Density-matrix conditions for 5-aminopentadienal in the Hubbard model

The molecule is C₅H₇NO, with the SMILES NC=CC=CC=O. Its seven heavy atoms, numbered in that order, have one π orbital each, and the six bonds are 1–2–…–7. The Hamiltonian is H = −t Σ hᵢⱼ + Σ εᵢnᵢ + U Σ nᵢ↑nᵢ↓, where hᵢⱼ = Σσ (c†ᵢσ cⱼσ + h.c.) hops along a bond. Here t = 1 and U = 1, so energies are in units of t. The site energy εᵢ is −2 on nitrogen 1, −1 on oxygen 7, and 0 elsewhere.

We bound E₀, the lowest energy of this finite lattice model with eight π electrons and any spin, by minimizing ⟨H⟩ under conditions that every two-electron density matrix obeys. The dual solutions are verified in interval arithmetic.

Bounds are rounded outwards (lower ones down, upper ones up). Gaps, gains and their percentages come from the printed numbers.

The Hückel levels are −2.500, −1.921, −1.390, −0.561, 0.370, 1.210 and 1.792, so eight free electrons close a shell below a gap of 0.931. The best determinant found gives E₀ ≤ −10.2160 and a Lanczos vector of spin 0 over 1225 determinants gives E₀ ≤ −10.3121, a correlation energy of 0.0961.

Averaged over spin rotations, the one- and two-electron density matrices have 665 distinct entries, which fix ⟨H⟩ and are tied by ⟨Σnᵢ⟩ = 8 and ⟨c†c(Σnᵢ − 8)⟩ = 0. Condition D asks for ⟨A†A⟩ ≥ 0 for every combination A of products cc, which gives blocks of 28 singlet and 21 triplet pairs. Alone, it lets all 28 electron pairs take the ground state of two electrons with the one-body terms divided by 7. That energy is at least −0.6337 for a singlet and −0.6317 for a triplet, so E₀ ≥ 28×(−0.6337) = −17.7436. This puts 5.20 electrons in one orbital.

Q does the same for c†c†, and G for c†c less a constant, with 49 charge and 49 spin operators. T1 and T2 ask for ⟨A†A + AA†⟩ ≥ 0 with A made of ccc or of c†cc, in which three-electron terms cancel; T2 has 343 spin-½ and 147 spin-3/2 operators.

conditions | largest block | seconds | E₀ ≥ | gap/correlation energy
DQ | 28 | 0.6 | −10.523 | 219%
DG | 49 | 1.2 | −10.3412 | 30%
DQG | 49 | 1.4 | −10.3250 | 13%
DQG + T1 | 112 | 3.2 | −10.3148 | 2.8%
DQG + T2 terms within a bond | 49 | 1.6 | −10.3250 | 13%
DQG + T2 terms on any two atoms | 133 | 2.6 | −10.3194 | 7.6%
DQG + T1 + T2 | 343 | 32 | −10.3126 | 0.52%

The optima found violate the missing conditions by these lowest eigenvalues, for A with a unit vector of coefficients over distinct products of spin orbitals.

optimum | Q (singlet, triplet) | G (charge, spin) | T1 (spin ½, 3/2) | T2 (spin ½, 3/2)
D | −3.0, −3.0 | −11, −16 | −3.0, −3.0 | −16, −16
DQ | imposed | −0.076, −0.076 | −0.030, −0.014 | −0.12, −0.078
DG | −0.017, −0.0026 | imposed | −0.015, −0.0030 | −0.020, −0.0076
DQG | imposed | imposed | −0.0025, −0.0019 | −0.0047, −0.0026
DQG + T1 | imposed | imposed | imposed | −0.00092, −0.00056

A most violated T2 operator at the DQG optimum has 2%, 43% and 55% of its weight on one, two and three atoms. Of the 0.0124 that T1 and T2 gain together, T1 alone brings 82% and T2 within bonds 0%. Taking one block out of DQG lowers its unrounded bound by 0.066 for G's spin block, 0.013 for G's charge block, 0.009 for Q's singlets and 0.005 for D's singlets, and by under 0.001 for Q's triplets or D's triplets. Some of the uncertified optimal moments compare with the trial state's as follows.

moment | DQ | DQG | all five | trial state
⟨n₁⟩ | 1.795 | 1.793 | 1.794 | 1.795
⟨n₂⟩ | 0.861 | 0.832 | 0.831 | 0.831
⟨n₃⟩ | 1.089 | 1.094 | 1.095 | 1.095
⟨n₄⟩ | 0.919 | 0.904 | 0.903 | 0.903
⟨n₅⟩ | 1.071 | 1.080 | 1.079 | 1.080
⟨n₁↑n₁↓⟩ | 0.797 | 0.799 | 0.802 | 0.802
⟨n₂↑n₂↓⟩ | 0.099 | 0.137 | 0.139 | 0.139
⟨n₃↑n₃↓⟩ | 0.204 | 0.263 | 0.267 | 0.267
⟨n₄↑n₄↓⟩ | 0.121 | 0.165 | 0.171 | 0.171
⟨n₅↑n₅↓⟩ | 0.195 | 0.252 | 0.258 | 0.258
⟨h₁₂⟩ | 0.932 | 0.955 | 0.954 | 0.954
⟨h₂₃⟩ | 1.458 | 1.453 | 1.458 | 1.458
⟨h₃₄⟩ | 1.086 | 1.132 | 1.129 | 1.129
⟨h₄₅⟩ | 1.406 | 1.392 | 1.399 | 1.400
⟨h₅₆⟩ | 1.081 | 1.135 | 1.132 | 1.132
⟨S₁·S₂⟩ | −0.114 | −0.092 | −0.092 | −0.092
⟨S₂·S₃⟩ | −0.369 | −0.248 | −0.246 | −0.246
⟨S₃·S₄⟩ | −0.200 | −0.150 | −0.144 | −0.143
⟨S₄·S₅⟩ | −0.347 | −0.229 | −0.227 | −0.227
natural occupation 3 | 1.972 | 1.986 | 1.987 | 1.987
natural occupation 4 | 1.972 | 1.979 | 1.982 | 1.982
natural occupation 5 | 0.029 | 0.023 | 0.018 | 0.018
natural occupation 6 | 0.028 | 0.014 | 0.013 | 0.013

As the electron number N varies, the first three rungs give these lower bounds.

N | best determinant | trial spin | E₀ ≤ | DQ | DG | DQG | last gap/correlation energy
6 | −10.0914 | 0 | −10.1975 | −10.387 | −10.2111 | −10.2058 | 7.8%
7 | −10.261 | 1/2 | −10.350 | −10.576 | −10.397 | −10.377 | 30%
8 | −10.2160 | 0 | −10.3121 | −10.523 | −10.3412 | −10.3250 | 13%
9 | −9.359 | 1/2 | −9.438 | −9.607 | −9.496 | −9.460 | 28%
10 | −8.2787 | 0 | −8.3623 | −8.466 | −8.402 | −8.3668 | 5.4%